Is there a complete gap above band 8 of a rectangular lattice with plane group p2gg?

An atom in the infinite continuum has H = −∇² + V with

V = 6 sin x sin 2y + 6 sin 2x sin y.

The coordinates are the phases bᵢ·r of the cell's reciprocal basis, so ∇² = ∂x² + 0.75∂y², with energies in units of ħ²b₁²/2m. Reciprocal vectors G = (h, j) have integer entries, and |G|² = h² + 0.75j². Bound Δ = min E₉(k) − max E₈(k), over the whole Brillouin zone of the primitive cell.

Bounds are rounded outwards (lower ones down, upper ones up), and squared distances are rounded up. Percentages and bounds on Δ come from the printed numbers, unless marked “before rounding” or “by slope”.

Term by term V ≥ −(6×1 + 6×1) = −12, and subdividing the cell proves V ≥ v = −9.24.

Symmetry and time reversal leave 1/4 of the zone, a quadrilateral with corners Γ = (0, 0), Y = (0, 1/2), X = (1/2, 0) and S = (1/2, 1/2), where |k|² ≤ 7/16. Plane waves up to a cutoff give upper bounds. On the rest H(k) ≥ d(G) = (|G| − |k|max)² − 9.24. If every d exceeds 1.6, subtracting Σ V|G⟩⟨G|V/(d − 1.6) over them (Schur) gives a lower matrix, whose levels below 1.6 are lower bounds at every k. Where a coarse search puts the edges, the two matrices give:

G² up to | waves | least d | E₈ at (1/10, 0) | E₉ at Γ
3 | 11 | (√4 − 0.661)² − 9.24 ≈ −7.4 | ≤ 3.011, no lower bound | ≤ 3.430, no lower bound
6.75 | 23 | (√7 − 0.661)² − 9.24 ≈ −5.3 | ≤ 1.541, no lower bound | ≤ 1.689, no lower bound
13 | 51 | (√15.75 − 0.661)² − 9.24 ≈ 1.7 | [−7.160, 0.915] | [−5.615, 1.139]
27 | 95 | (√27.75 − 0.661)² − 9.24 ≈ 12.0 | [0.708, 0.771] | [0.996, 1.027]
49 | 179 | (√49.75 − 0.661)² − 9.24 ≈ 31.6 | [0.74540, 0.74562] | [1.01401, 1.01417]
81.75 | 295 | (√82.75 − 0.661)² − 9.24 ≈ 61.9 | [0.745481, 0.745483] | [1.014066, 1.014067]

With 295 waves, the symmetry points and corners show that Δ ≤ 1.015 − 0.743 = 0.272:

k | levels for V = 0 | lower bands, roughly | E₈ | E₉
Γ | 0, 3/4 (×2), 1 (×2), 7/4 (×4) | −3.61, −3.57, −3.53, −3.52, 0.04, 0.50, 0.53 | [0.743, 0.744] | [1.014, 1.015]
Y | 3/16 (×2), 19/16 (×4), 27/16 (×2), 43/16 (×4) | −3.59, −3.59, −3.52, −3.52, 0.22, 0.22, 0.62 | [0.623, 0.624] | [1.332, 1.333]
X | 1/4 (×2), 1 (×4), 9/4 (×2), 3 (×4) | −3.59, −3.59, −3.52, −3.52, 0.20, 0.20, 0.64 | [0.641, 0.642] | [1.477, 1.478]
S | 7/16 (×4), 31/16 (×4), 39/16 (×4) | −3.59, −3.59, −3.53, −3.53, 0.27, 0.27, 0.51 | [0.512, 0.513] | [1.450, 1.451]

In between, use that H(k) − |k|² is affine in k. Cut the domain into six cells and freeze the eight lowest states of each centre. Their top Ritz value is at least E₈ and convex in k, so the corners prove E₈ ≤ 0.815:

corners | top Ritz value there
Γ, (0, 1/4), (1/4, 1/4) | 0.815, 0.733, 0.753
Γ, (1/4, 0), (1/4, 1/4) | 0.810, 0.759, 0.755
(0, 1/4), Y, (1/4, 1/4) | 0.735, 0.691, 0.733
(1/4, 0), X, (1/4, 1/4) | 0.760, 0.707, 0.744
(1/4, 1/4), Y, S | 0.719, 0.778, 0.633
(1/4, 1/4), X, S | 0.721, 0.798, 0.634

For E₉, cut the domain afresh, and in each cell add to the lower matrix a large multiple of the projector on the centre's eight lowest states. That has rank eight, so the least eigenvalue μ is still at most E₉. For any point c, μ − |k − c|² is concave in k, so its least value at the corners bounds the whole cell. With rounded entries this gives E₉ ≥ 0.935:

corners | μ there | c | squared distance to c | least difference
Γ, (0, 1/4), (1/4, 1/4) | 0.949, 1.107, 1.233 | Γ | 0, 0.047, 0.110 | 0.949
Γ, (1/4, 0), (1/4, 1/4) | 0.935, 1.189, 1.255 | Γ | 0, 0.063, 0.110 | 0.935
(0, 1/4), Y, (1/4, 1/4) | 1.117, 1.293, 1.211 | (0, 1/4) | 0, 0.047, 0.063 | 1.117
(1/4, 0), X, (1/4, 1/4) | 1.199, 1.436, 1.238 | (0.25, 0.02) | 0.001, 0.063, 0.040 | 1.198
(1/4, 1/4), Y, S | 1.267, 1.223, 1.364 | (0.11, 0.47) | 0.056, 0.013, 0.153 | 1.210
(1/4, 1/4), X, S | 1.258, 1.440, 1.407 | (1/4, 1/4) | 0, 0.110, 0.110 | 1.258

Conversely, E₈ ≥ 0.745507 at (7/64, 0), found by the bisection below, and E₉ ≤ 1.014067 at Γ, so Δ ≤ 0.268560. The slack is the distance to that, as a share of its size. Now bisect the worst cell repeatedly, each half keeping its parent's bound if that is better. Here the corner values and distances aren't rounded. For comparison, the last column uses only that √(E + 9.24) has slope at most 1 in k, with at least as many cells.

cells | max E₈ ≤ | min E₉ ≥ | Δ ≥ | slack | time | Δ ≥, by slope
2 + 2 | 1.025 | 0.839 | −0.186 | 169% | 0.1 s | −4.058
6 + 6 | 0.815 | 0.935 | 0.120 | 55% | 0.5 s | −2.492
24 + 24 | 0.7515 | 1.0138 | 0.2623 | 2.3% | 2.1 s | −0.944
100 + 100 | 0.745526 | 1.014066 | 0.268540 | 0.0074% | 8.8 s | −0.203

So 0.268540 ≤ Δ ≤ 0.268560, and the gap is complete. Before rounding, the cutoff's uncertainty in the two levels behind the upper bound makes up 2.9% of this interval. Discarding the cells whose bounds rule them out puts the maximum within 0.021 of (7/64, 0) and the minimum within 0.00049 of Γ, up to symmetry, so the gap is indirect. The symmetry points and corners alone overestimate Δ by at least 1.014 − 0.744 − 0.2686 = 0.0014.

The same proof at other depths gives:

V scaled by | max E₈ | min E₉ | Δ
0.25 | [2.414, 2.415] | [1.967, 1.968] | [−0.448, −0.446]
0.5 | [2.081, 2.083] | [2.047, 2.049] | [−0.036, −0.032]
0.75 | [1.523, 1.524] | [1.610, 1.611] | [0.086, 0.088]
1 | [0.745507, 0.745526] | [1.014066, 1.014067] | [0.268540, 0.268560]

The gap opens between 0.5 and 0.75 times this depth.